A sum of squares for a Heisenberg magnet on a graph of seven sites and eight bonds

Site i has spin sᵢ and spin vector Sᵢ (ħ = 1). Enclose the lowest eigenvalue E₀ of
  (a) H = S₁·S₂ + S₂·S₃ + S₂·S₄ + S₂·S₅ + S₂·S₆ + S₂·S₇ + S₅·S₇ + S₆·S₇, with all spins 1/2
  (b) H = S₁·S₂ + S₂·S₃ + S₂·S₄ + 3S₂·S₅ + 4S₂·S₆ + 4S₂·S₇ + 3S₅·S₇ + S₆·S₇, with all spins 1/2

Bounds are rounded outwards (lower ones down, upper ones up). Percentages come from the rounded numbers as printed.

(a) The aim is to write the energy as a constant plus squares A†A, whose means cannot be negative. Write [i j] for 4Sᵢ·Sⱼ. For spins ½, [i j]² = 3 − 2[i j] and [i j][j k] + [j k][i j] = 2[i k]. H is unchanged by the site permutations (1 3 4), (1 3) and (5 6). Average the ground state over the group that these generate, and write ≃ between operators that then have equal means. Let K = 4H ≃ 3[1 2] + 2[2 5] + [2 7] + 2[5 7], and take
  A₁ = 12 + 2[1 5] − 3[1 6] − [1 7] + 2[5 7] + 3[6 7]
    A₁² = 225 + 36[1 5] − 96[1 6] − 36[1 7] + 36[5 7] + 60[6 7] + 12[1 5][6 7] − 12[1 6][5 7] ≃ 225 − 60[1 5] − 36[1 7] + 96[5 7]
  A₂ = 6 + [1 2] + [2 3] + [2 4] + [2 5] + [2 6] + [2 7]
    A₂² = 54 + 10[1 2] + 10[2 3] + 10[2 4] + 10[2 5] + 10[2 6] + 10[2 7] + 2[1 3] + 2[1 4] + 2[1 5] + 2[1 6] + 2[1 7] + 2[3 4] + 2[3 5] + 2[3 6] + 2[3 7] + 2[4 5] + 2[4 6] + 2[4 7] + 2[5 6] + 2[5 7] + 2[6 7] ≃ 54 + 30[1 2] + 20[2 5] + 10[2 7] + 6[1 3] + 12[1 5] + 6[1 7] + 2[5 6] + 4[5 7]
Let W = A₁² + 6A₂², and compare it with the energy term by term:
operator | coefficient in W | in 60K
[1 2] | 6·30 = 180 | 180
[2 5] | 6·20 = 120 | 120
[2 7] | 6·10 = 60 | 60
[5 7] | 96 + 6·4 = 120 | 120
[1 5] | −60 + 6·12 = 12 | 0
[1 7] | −36 + 6·6 = 0 | 0
[1 3] | 6·6 = 36 | 0
[5 6] | 6·2 = 12 | 0
1 | 225 + 6·54 = 549 | 0
So 60K ≃ W − 549 − 12[1 5] − 36[1 3] − 12[5 6]. As ⟨W⟩ ≥ 0 and each bracket is −3 or 1, 4E₀ ≥ (−549 − 12 − 36 − 12)/60 = −10.15.

For an upper bound, take the state with
  S₁ + S₃ + S₄ (spin 3/2) and S₂ coupled to spin 1 up, with scalar product −5/4 and ⟨S₁ᶻ⟩ = ⟨S₃ᶻ⟩ = ⟨S₄ᶻ⟩ = 5/12, ⟨S₂ᶻ⟩ = −1/4
  S₅ + S₆ (spin 1) and S₇ coupled to spin 1/2 up, with scalar product −1 and ⟨S₅ᶻ⟩ = ⟨S₆ᶻ⟩ = 1/3, ⟨S₇ᶻ⟩ = −1/6
In a group of sites at its largest spin p, Sᵢ acts as sᵢ/p times the group's spin, and an inner bond gives sᵢsⱼ. The moments follow from a rule: if spins p and q are coupled to total spin S with Sᶻ = S, the first has the mean z component [S(S+1) + p(p+1) − q(q+1)]/(2S + 2). A bond between separate factors of the state gives ⟨Sᵢᶻ⟩⟨Sⱼᶻ⟩. This gives ⟨H⟩ = −5/12 − 5/12 − 5/12 + (−1/4)·(1/3) + (−1/4)·(1/3) + (−1/4)·(−1/6) − 1/2 − 1/2 = −19/8 = −2.375.

Hence −2.5375 ≤ E₀ ≤ −2.375, a gap of 6.8% of the trial energy's depth below the spectrum's mean (at 0). Numerically (uncertified) E₀ ≈ −2.5000, so the upper bound has 77% of the slack.

(b) H is unchanged by the site permutations (1 3 4) and (1 3). Average the ground state over the group that these generate, and write ≃ between operators that then have equal means. Let K = 4H ≃ 3[1 2] + 3[2 5] + 4[2 6] + 4[2 7] + 3[5 7] + [6 7], and take
  A₁ = 2[2 3] + 2[3 6] − [6 7]
    A₁² = 27 − 8[2 3] + 8[2 6] − 4[2 3][6 7] − 8[3 6] − 4[3 7] − 2[6 7] ≃ 27 − 8[1 2] + 8[2 6] − 4[1 2][6 7] − 8[1 6] − 4[1 7] − 2[6 7]
  A₂ = 3 + [2 5] + [2 7] + [5 7]
    A₂² = 18 + 6[2 5] + 6[2 7] + 6[5 7]
  A₃ = 17 + 2[1 2] + [2 3] + [2 4] + 5[2 6] + [2 7] + [6 7]
    A₃² = 388 + 60[1 2] + 32[2 3] + 32[2 4] + 122[2 6] + 42[2 7] + 42[6 7] + 4[1 3] + 4[1 4] + 20[1 6] + 4[1 7] + 4[1 2][6 7] + 2[3 4] + 10[3 6] + 2[3 7] + 2[2 3][6 7] + 10[4 6] + 2[4 7] + 2[2 4][6 7] ≃ 388 + 124[1 2] + 122[2 6] + 42[2 7] + 42[6 7] + 10[1 3] + 40[1 6] + 8[1 7] + 8[1 2][6 7]
Let W = 2A₁² + 18A₂² + A₃²:
operator | in W | in 36K
[1 2] | 2·(−8) + 124 = 108 | 108
[2 5] | 18·6 = 108 | 108
[2 6] | 2·8 + 122 = 138 | 144
[2 7] | 18·6 + 42 = 150 | 144
[5 7] | 18·6 = 108 | 108
[6 7] | 2·(−2) + 42 = 38 | 36
[1 2][6 7] | 2·(−4) + 8 = 0 | 0
[1 6] | 2·(−8) + 40 = 24 | 0
[1 7] | 2·(−4) + 8 = 0 | 0
[1 3] | 10 | 0
1 | 2·27 + 18·18 + 388 = 766 | 0
So 36K ≃ W − 766 + 6[2 6] − 6[2 7] − 2[6 7] − 24[1 6] − 10[1 3]. Thus 4E₀ ≥ (−766 − 18 − 6 − 2 − 24 − 10)/36 = −413/18 ≥ −22.9445.

For an upper bound, take 5a + b, where a = (1,3)(2,6)(5,7), b = (1,3)(2,4)(5,7) are products of singlets (↑↓ − ↓↑)/√2, with the free spin up. Between two of them, Sᵢ·Sⱼ is −3/4 or 3/4 times the overlap if their bonds link i to j in an odd or even number of steps, and otherwise 0. So
  ⟨a|H|a⟩ = (3/4)(−4 − 3) = −21/4
  ⟨a|b⟩ = 1/2, ⟨a|H|b⟩ = (3/8)(−1 − 4 − 3) = −3
  ⟨b|H|b⟩ = (3/4)(−1 − 3) = −3
and ⟨H⟩ = [25·(−21/4) + 10·(−3) − 3]/[25 + 10·(1/2) + 1] = −657/124 ≤ −5.2983.

Hence −5.7362 ≤ E₀ ≤ −5.2983, a gap of 8.3% of the trial energy's depth below the spectrum's mean (at 0). Numerically E₀ ≈ −5.5083, so the lower bound has 52% of the slack.